The Hartree–Fock weight in thioketene, from energy moments

Thioketene, H₂CCS, is planar (yz), with C–C′–S in that order along the twofold axis z. It has C–H = 1.09 Å, C–C′ = 1.31 Å, C′–S = 1.56 Å and ∠HCC′ = 121°. Ĥ is the Coulomb Hamiltonian of 16 electrons (14 more are frozen) in 11 orbitals: 6a₁² 7a₁² 8a₁² 2b₂² 9a₁² 2b₁² 3b₂² 3b₁² of Hartree–Fock (RHF) in cc-pVDZ, and the lowest 3 of the 6 virtual combinations closest to the STO-3G space. Its rounded integrals define a finite-basis problem, not the continuum one. Energies are in mEh, with totals counted from E(RHF) = −474.381 Eh. The Fock levels are 6a₁ −1111 (42% on C′), 7a₁ −990 (33% on C′), 8a₁ −711 (44% on C), 2b₂ −623 (49% on C), 9a₁ −585 (65% on S), 2b₁ −499 (46% on C′), 3b₂ −423 (65% on S), 3b₁ −326 (56% on S), 4b₂ 145 (58% on C′), 4b₁ 273 (49% on C′) and 10a₁ 463 (46% on S). Percentages are uncertified weights of orbitals on sets of like atoms and, below, of vectors in excitations i → a of the RHF determinant (only the largest are listed).

ψ is the lowest of 2377 ¹A₁ states (in C₂v), with energy E₀. Bound w = |⟨Φ|ψ⟩|², for the RHF determinant Φ, from its Lanczos coefficients a_k (diagonal) and b_k, which encode its energy moments, and a sharp floor under the second level. Bounds are rounded outwards. Widths are taken from the printed bounds; other table entries, intermediate steps and diagnostics use unrounded values.

As exceptions, (V/D)², the share of the variance and the share of the slack come from the printed numbers.

The second ¹A₁ level (58% 3b₂ → 4b₂), rounded down, is β = 212. A verified Cholesky factorization of Ĥ − β plus a rank-one term proves that only ψ lies below it (this step needs the whole matrix, and is not timed below). So w is Φ's whole weight below 212. These are the heaviest excitations in ψ, each with the norm V and mean energy D of its part of ĤΦ, and the first-order weight (V/D)² (all uncertified):
excitation | coupling V | energy D | (V/D)² | weight in ψ
3b₂² → 4b₂² | 96 | 661 | 0.021 | 0.014
3b₁² → 4b₁² | 82 | 809 | 0.010 | 0.010
2b₁ 3b₁ → 4b₁² | 62 | 982 | 0.0040 | 0.0074
2b₁² → 4b₁² | 89 | 995 | 0.0080 | 0.0059
9a₁ 3b₂ → 4b₂ 10a₁ | 107 | 1170 | 0.0084 | 0.0049

Their V² make up 35% of the variance, b₁² = 336.19². With a₁ = 0, Cantelli's inequality gives w ≥ 212²/(212² + 336.19²) ≈ 0.284. Next, a₂ = 1519.06, so the Ritz values are 759.53 ∓ √(759.53² + 336.19²) = −71.08 and 1590.14. As E₀ is below the first, averaging (Ĥ − 1590.14)² in Φ gives w ≤ (336.19² + 1590.14²)/1661.22² ≈ 0.958 (Gauss). For the other side, the pivots of the Lanczos matrix minus β start from d₁ = −212, with d₂ = 1519.06 − 212 + 336.19²/212 = 1840.2. Closing the chain with a* = β + b₂²/d₂ = 212 + 730.72²/1840.2 = 502.2 makes β an eigenvalue, with the levels −137.5, 212 and 1946.7 (Gauss–Radau) and the lowest eigenvector (1, −0.4091, 0.4673). No spectrum with these moments has less weight below β (Chebyshev–Markov–Stieltjes), so w ≥ 1/(1 + 0.4091² + 0.4673²) ≈ 0.721.

Repeating this for 10 steps (27 ms to find a_k and b_k), the lowest levels also enclose E₀ (Lehmann, Ritz). The last column uses the uncertified w = 0.92147:
k | a_k | b_k | d_k | a* | E₀ ≥ | E₀ ≤ | w ≥ | w ≤ | width/(1 − w)
1 | 0 | 336 | −212 | −321 | −533.2 | 0 | 0.284 | 1 | 9.1
2 | 1519 | 731 | 1840 | 502 | −137.6 | −71.0 | 0.721 | 0.958 | 3.0
3 | 2265 | 1161 | 1763 | 976 | −99.4 | −82.2 | 0.855 | 0.939 | 1.1
4 | 2843 | 1440 | 1866 | 1323 | −91.3 | −85.4 | 0.895 | 0.930 | 0.45
5 | 3528 | 1636 | 2205 | 1426 | −88.6 | −86.5 | 0.911 | 0.926 | 0.19
6 | 3696 | 1763 | 2269 | 1581 | −87.71 | −86.94 | 0.9174 | 0.9236 | 0.079
7 | 3756 | 1796 | 2175 | 1696 | −87.41 | −87.10 | 0.9198 | 0.9227 | 0.037
8 | 3790 | 2129 | 2094 | 2376 | −87.32 | −87.17 | 0.9206 | 0.9222 | 0.020
9 | 4829 | 2005 | 2454 | 1850 | −87.269 | −87.205 | 0.92115 | 0.92186 | 0.0090
10 | 3354 | 1590 | 1503 | 1893 | −87.254 | −87.225 | 0.92132 | 0.92167 | 0.0045

At k = 3, 79% of the slack is in the lower bound, whose spectrum puts 0.10 at 212. The true second level has 0.0017, and the heaviest excited levels have 0.0052 at 453 (45% 2b₁ → 4b₁), 0.0086 at 631 (18% 3b₁² → 4b₁²) and 0.0043 at 755 (48% 8a₁ → 10a₁), uncertified. Lowering β to 62 or −27 would leave w ≥ 0.694 or 0.277. Knowing E₀ = −87.24 would give Eckart's w ≥ 212/299.24 ≈ 0.708, and Gordon's w ≤ 1/(1 + (87.24/336.19)²) ≈ 0.937, and then [0.888, 0.927] at k = 2, [0.912, 0.924] at k = 3 and [0.9184, 0.9223] at k = 4.

Varying C–C′, with new orbitals each time:
C–C′ | b₁ | a₂ | b₂ | β | w ≥ (Cantelli) | w at k = 2 | w later | heaviest excitation
1.10 Å | 331 | 1624 | 700 | 226 | 0.318 | [0.771, 0.964] | [0.9351, 0.9401] at k = 6 | 1.2% 3b₂² → 4b₂²
1.31 Å | 336 | 1519 | 731 | 212 | 0.284 | [0.721, 0.958] | [0.9198, 0.9227] at k = 7 | 1.4% 3b₂² → 4b₂²
1.50 Å | 343 | 1415 | 726 | 184 | 0.223 | [0.661, 0.950] | [0.9014, 0.9056] at k = 7 | 2.1% 3b₁² → 4b₁²
1.80 Å | 348 | 1230 | 674 | 99 | 0.074 | [0.481, 0.936] | [0.8556, 0.8584] at k = 10 | 3.0% 3b₁² → 4b₁²
2.10 Å | 311 | 1145 | 659 | 6 | 0.0003 | [0.169, 0.940] | [0.7334, 0.7366] at k = 14 | 6.7% 9a₁ 3b₁ → 4b₁ 10a₁

So w falls at each step from 1.10 Å to 2.10 Å.